Density-matrix bounds for HBCH as B–C–H2 bends, (3e, 4o)

The model geometry is linear, with these bond lengths in Å: B–C 1.36; B–H1 1.19; C–H2 1.08. From there the angle B–C–H2 is set to θ = 90°, 105°, 120°, 135°, 150°, 165° and 180°, the two arms turning rigidly. At each point H is the Coulomb Hamiltonian of 3 electrons in the 4 natural orbitals of a ²A″ CASSCF/cc-pVDZ solution, with 5 inner orbitals (5 a′) kept full. This finite model is defined by its integrals in double precision, and its lower bounds say nothing about the continuum.

Orbitals at 165° (Cs labels; main atomic weights):
1 (a′): in-plane π(B–C); C 2p 58%, B 2p 38%
2 (a″): π(B–C); C 2p 67%, B 2p 33%
3 (a′): in-plane π*(B–C); B 2p 59%, C 2p 35%
4 (a″): π*(B–C); B 2p 65%, C 2p 32%

E(θ) is H's lowest doublet eigenvalue, in millihartree (mEh) from −63.596 hartree. The correlation energy will mean its depth below Φ, the high-spin determinant of these orbitals with most weight in that state. How do the lower bounds hold up along this path, and what do they prove about its shape?

Energy bounds are rounded outwards (lower ones down, upper ones up). The gaps and percentages that follow come from the printed numbers, and are rounded up where marked ≤.

⟨H⟩ is linear in the one- and two-electron density matrices (the moments), so its minimum under conditions that every state obeys is a lower bound, here certified in interval arithmetic. The minimizing moments are called the optimum. With annihilators a, occupations n = a†a and their total N, ⟨B†B⟩ ≥ 0 for any linear combination B of monomials aa (D), a†a† (Q) or a†a (G). For aaa (T1) or a†aa (T2), the three-electron terms cancel in ⟨B†B + BB†⟩ ≥ 0. With S_z = S = 1/2, the sum rules are ⟨X(N↑ − 2)⟩ = ⟨X(N↓ − 1)⟩ = ⟨XS₊⟩ = 0 for X = 1 or a†a.

Full CI gives the trial state Ψ (²A″), which is numerically exact, so the gaps below are the lower bounds' own slack.
θ | natural occupations | weight of Φ | correlation energy | E ≤
90° | 1.94 0.99 0.04 0.03 | 0.96 | 34.7 | 10.805
105° | 1.93 0.99 0.06 0.03 | 0.96 | 39.3 | −5.424
120° | 1.92 0.99 0.07 0.02 | 0.95 | 41.3 | −19.127
135° | 1.92 0.99 0.07 0.02 | 0.95 | 41.0 | −28.885
150° | 1.93 0.98 0.07 0.02 | 0.96 | 39.2 | −34.785
165° | 1.93 0.98 0.06 0.02 | 0.96 | 37.0 | −37.432
180° | 1.94 0.98 0.06 0.02 | 0.96 | 35.7 | −37.847

Lower bounds, with each gap as a share of the correlation energy:
θ | DQ | DQG | DQG+T1 | DQG+T1+T2
90° | −24.9 (103%) | 10.402 (1.2%) | 10.804 (≤ 0.0029%) | 10.804 (≤ 0.0029%)
105° | −47.2 (106%) | −6.019 (1.5%) | −5.425 (≤ 0.0026%) | −5.425 (≤ 0.0026%)
120° | −63.8 (108%) | −19.891 (1.8%) | −19.128 (≤ 0.0025%) | −19.128 (≤ 0.0025%)
135° | −74.5 (111%) | −29.753 (2.1%) | −28.886 (≤ 0.0025%) | −28.886 (≤ 0.0025%)
150° | −80.2 (116%) | −35.681 (2.3%) | −34.788 (0.0077%) | −34.786 (≤ 0.0026%)
165° | −82.4 (122%) | −38.311 (2.4%) | −37.573 (0.38%) | −37.433 (≤ 0.0028%)
180° | −83.6 (128%) | −39.338 (4.2%) | −38.528 (1.9%) | −37.848 (≤ 0.0029%)
mean seconds | 0.02 | 0.03 | 0.05 | 0.1

Next is the DQG optimum, uncertified. An eigenvalue is the least value of a condition's mean square over B with coefficients of norm 1 (– if above −10⁻⁵). At 180° another doublet is so close that the optimum may resemble a mixture of states.
θ | DQG gap | largest difference from Ψ's occupations | T1 eigenvalue | T2 eigenvalue | gap closed by T1
90° | 0.403 | 0.0016 | −0.00099 | −0.0012 | 99.8%
105° | 0.595 | 0.0024 | −0.0015 | −0.0016 | 99.8%
120° | 0.764 | 0.0030 | −0.0019 | −0.0022 | 99.9%
135° | 0.868 | 0.0035 | −0.0020 | −0.0023 | 99.9%
150° | 0.896 | 0.0036 | −0.0019 | −0.0022 | 99.7%
165° | 0.879 | 0.0042 | −0.0018 | −0.0020 | 84%
180° | 1.491 | 0.29 | −0.0032 | −0.0047 | 54%

At 90°, Ψ has the leading weights |2100⟩ 0.963, |0120⟩ 0.015, |1011⟩ 0.013 (digits are occupations of that point's natural orbitals, in order). The DQG optimum violates T1, for example on orbitals 1 [on C], 2 [π(B–C)], 3 [in-plane π*(B–C)] and 4 [π*(B–C)]. Take B₁ = a₄↑a₃↓a₃↑ and B₂ = a₃↑a₂↑a₁↓ (braces are anticommutators).
rounded mean of | Ψ | DQG
{B₁†, B₁} = n₃↑n₃↓n₄↑ + (1−n₃↑)(1−n₃↓)(1−n₄↑) = 1 − n₃↑ − n₃↓ − n₄↑ + n₃↑n₃↓ + n₃↑n₄↑ + n₃↓n₄↑ | 0.96361 | 0.96305
{B₂†, B₂} = n₁↓n₂↑n₃↑ + (1−n₁↓)(1−n₂↑)(1−n₃↑) | 0.00804 | 0.00846
{B₁†, B₂} = [n₃↑ + (1−n₃↑)]a†₃↓a†₄↑a₂↑a₁↓ = a†₃↓a†₄↑a₂↑a₁↓ | −0.08796 | −0.09164
In the last column the cross term's size exceeds the Cauchy–Schwarz limit √(0.96305×0.00846) = 0.09026. For B = B₁ + 10B₂, ⟨B†B + BB†⟩ = 0.96305 + 100×0.00846 − 20×0.09164 = −0.02375, against 0.00841 in Ψ. Alone, this 2×2 block gives E ≥ 10.434, closing 7.9% of the gap.

At 165°, Ψ has the leading weights |2100⟩ 0.959, |0120⟩ 0.023, |1011⟩ 0.016. The DQG optimum violates T1, for example on orbitals 1 [in-plane π(B–C)], 2 [π(B–C)], 3 [in-plane π*(B–C)] and 4 [π*(B–C)]. Take B₁ = a₄↑a₃↓a₃↑ and B₂ = a₃↓a₂↑a₁↑.
rounded mean of | Ψ | DQG
{B₁†, B₁} = n₃↑n₃↓n₄↑ + (1−n₃↑)(1−n₃↓)(1−n₄↑) = 1 − n₃↑ − n₃↓ − n₄↑ + n₃↑n₃↓ + n₃↑n₄↑ + n₃↓n₄↑ | 0.9591 | 0.9571
{B₂†, B₂} = n₁↑n₂↑n₃↓ + (1−n₁↑)(1−n₂↑)(1−n₃↓) | 0.0058 | 0.0058
{B₁†, B₂} = −[n₃↓ + (1−n₃↓)]a†₃↑a†₄↑a₂↑a₁↑ = −a†₃↑a†₄↑a₂↑a₁↑ | 0.0729 | 0.0789
In the last column the cross term's size exceeds the Cauchy–Schwarz limit √(0.9571×0.0058) = 0.0745. For B = B₁ − 11B₂, ⟨B†B + BB†⟩ = 0.9571 + 121×0.0058 − 22×0.0789 = −0.0769, against 0.0571 in Ψ. Alone, this 2×2 block gives E ≥ −38.299, closing 1.4% of the gap.

At 180°, where the DQG gap is largest in mEh, Ψ has the leading weights |2100⟩ 0.960, |0120⟩ 0.022, |1011⟩ 0.017. The DQG optimum violates T1, for example on orbitals 1, 2 [π(B–C)] and 3, 4 [π*(B–C)]. Take B₁ = a₃↓a₃↑a₂↑ and B₂ = a₄↑a₃↓a₁↑.
rounded mean of | Ψ | DQG
{B₁†, B₁} = n₂↑n₃↑n₃↓ + (1−n₂↑)(1−n₃↑)(1−n₃↓) = 1 − n₂↑ − n₃↑ − n₃↓ + n₂↑n₃↑ + n₂↑n₃↓ + n₃↑n₃↓ | 0.0216 | 0.0243
{B₂†, B₂} = n₁↑n₃↓n₄↑ + (1−n₁↑)(1−n₃↓)(1−n₄↑) | 0.0102 | 0.0080
{B₁†, B₂} = −[n₃↓ + (1−n₃↓)]a†₂↑a†₃↑a₄↑a₁↑ = −a†₂↑a†₃↑a₄↑a₁↑ | 0.0147 | 0.0152
In the last column the cross term's size exceeds the Cauchy–Schwarz limit √(0.0243×0.0080) = 0.0139. For B = B₁ − 2B₂, ⟨B†B + BB†⟩ = 0.0243 + 4×0.0080 − 4×0.0152 = −0.0045, against 0.0036 in Ψ. Alone, this 2×2 block gives E ≥ −39.260, closing 5.2% of the gap.

One point's lower bound and another's upper bound enclose E(90°) − E(180°), which the trial energies put at 48.652.
conditions | at least | at most | width over that
DQG | 10.402 − (−37.847) = 48.249 | 10.805 − (−39.338) = 50.143 | 3.9%
DQG+T1 | 10.804 − (−37.847) = 48.651 | 10.805 − (−38.528) = 49.333 | 1.4%
DQG+T1+T2 | 10.804 − (−37.847) = 48.651 | 10.805 − (−37.848) = 48.653 | 0.0041%
DQG+T1 proves that 180° is the lowest of these points in this orbital space, whereas DQG cannot rule out 165°.